Diffusion coefficient of a lattice gas whose particles have two internal states

Each site of an infinite chain is empty (0) or holds one particle, in state X or Y. Strings of adjacent sites change at these rates, which add where two rules make the same change:
X0 ⇌ 0X: 4 both ways
Y0 ⇌ 0Y: 1 both ways
X ⇌ Y: 1/2 forward, 1/4 back
XY ⇌ YY: 1 forward, 1/2 back
YX ⇌ YY: 1 forward, 1/2 back
In equilibrium the sites are independent, and 0, X, Y have probabilities 1/2, 1/6, 1/3. Particles are conserved, so there is no gap: if nothing else is conserved, hydrodynamics predicts that a wave of small wave number k relaxes at the rate Dk². Bound the Green–Kubo coefficient D.

Bounds are rounded outwards (lower ones down, upper ones up). Percentages come from the printed bounds, and the one after “at least” is rounded down.

The density is 1/2, and the particle number's variance per site is χ = 1/4. By the Varadhan–Spohn formula, Dχ is the infimum of ΣPc(d + δG)². The sum is over the forward moves, of probability P, rate c and particle displacement d, and δG is the change in any weighted count G of local patterns. G = 0 gives Dχ ≤ (1/12)(4) + (1/6) = 1/2, so D ≤ 2.

Upper bounds. Let N count a pattern, with * for any site. Scaling one count optimally removes b²/A, where b = ΣPc·d·δG and A = ΣPc·δG². For G = N(XY) − N(YX), the flux Pc splits by (d, δG), apart from (0, 0), as (0, −1): 7/144, (0, 1): 7/144, (1, −2): 1/216, (1, −1): 5/108, (1, 0): 19/72, (1, 1): 4/27, (1, 2): 1/27. The distinct gains from a pattern of up to 3 sites that contains no 0, alone or less its mirror image:
G | b | A | D ≤
N(XY) | 1/12 | 17/72 | 1.883
N(XXY) | 1/72 | 85/1944 | 1.983
N(XYY) | 1/36 | 47/486 | 1.969
N(XY) − N(YX) | 1/6 | 11/24 | 1.758
N(XXY) − N(YXX) | 1/36 | 61/864 | 1.957
N(XYY) − N(YYX) | 1/18 | 13/72 | 1.932
Together, N(XY) − N(YX), N(X*Y) − N(Y*X) and N(XYY) − N(YYX) have A = [[99,−42,31], [−42,105,15], [31,15,39]]/216 and b = (1/6, 0, 1/18). The weights −A⁻¹b = (−0.532, −0.242, 0.208) remove b·A⁻¹b, and give D ≤ 1.692.

Lower bounds. Take other reversible rates a, of either sign, on the same moves, such that forward minus backward rates in a window equal h(window less its last site) − h(window less its first). Then ΣPa·δG = 0 for every G, and Cauchy–Schwarz gives Dχ ≥ (ΣPad)²/Σ(Pa²/c).
With each rule padded to 2 sites (an odd extra site goes on the right), take a = 7 for X0→0X (c = 4), 5 for Y0→0Y (c = 1), 2 for XY→YY (c = 3/2), −2 for YX→YY (c = 1), and otherwise 0. Here c counts only the rules as padded. Then h = 7[X] + 5[Y], where brackets test a pattern. So Dχ ≥ (17/12)²/(2401/432), and D ≥ 1.444.
With each rule padded to 3 sites (an odd extra site goes on the right), take a = 12 for X00→0X0 (c = 4), 12 for X0X→0XX (c = 4), 12 for X0Y→0XY (c = 4), 7 for Y00→0Y0 (c = 1), 7 for Y0X→0YX (c = 1), 7 for Y0Y→0YY (c = 1), 2 for 0XX→0YX (c = 1/2), 2 for 0XY→0YY (c = 1/2), −2 for XX0→XY0 (c = 1/2), −4 for YX0→YY0 (c = 3/2), −2 for YXX→YYX (c = 3/2), −2 for YXY→YYY (c = 3/2), 2 for XY0→YY0 (c = 1), 2 for XYX→YYX (c = 1), 2 for XYY→YYY (c = 1), and otherwise 0. Here c counts only the rules as padded. Then h = 12[X*] − 2[XX] − 2[XY] + 7[Y*] + [YX] + [YY]. So Dχ ≥ (13/6)²/(659/54), and D ≥ 1.538.

Optimizing over all patterns, or all such rates, within a window:
sites | independent choices of a | D ≥ | D ≤ | seconds
2 | 2 | 1.444 | 1.758 | <0.01
3 | 4 | 1.539 | 1.692 | 0.01
4 | 15 | 1.591 | 1.671 | 0.2
5 | 41 | 1.622 | 1.665 | 0.7
6 | 128 | 1.637 | – | 1

So 1.637 ≤ D ≤ 1.665, a width of 1.7% of the upper bound. The uncorrelated estimate G = 0 is too high by at least 20%. With the same rates at other densities (a on 5 sites, G on 4):
density | bound from G = 0 | D ≥ | D ≤
1/10 | 2.000 | 1.865 | 1.906
1/4 | 2.000 | 1.739 | 1.797
3/4 | 2.000 | 1.557 | 1.590
9/10 | 2.000 | 1.529 | 1.554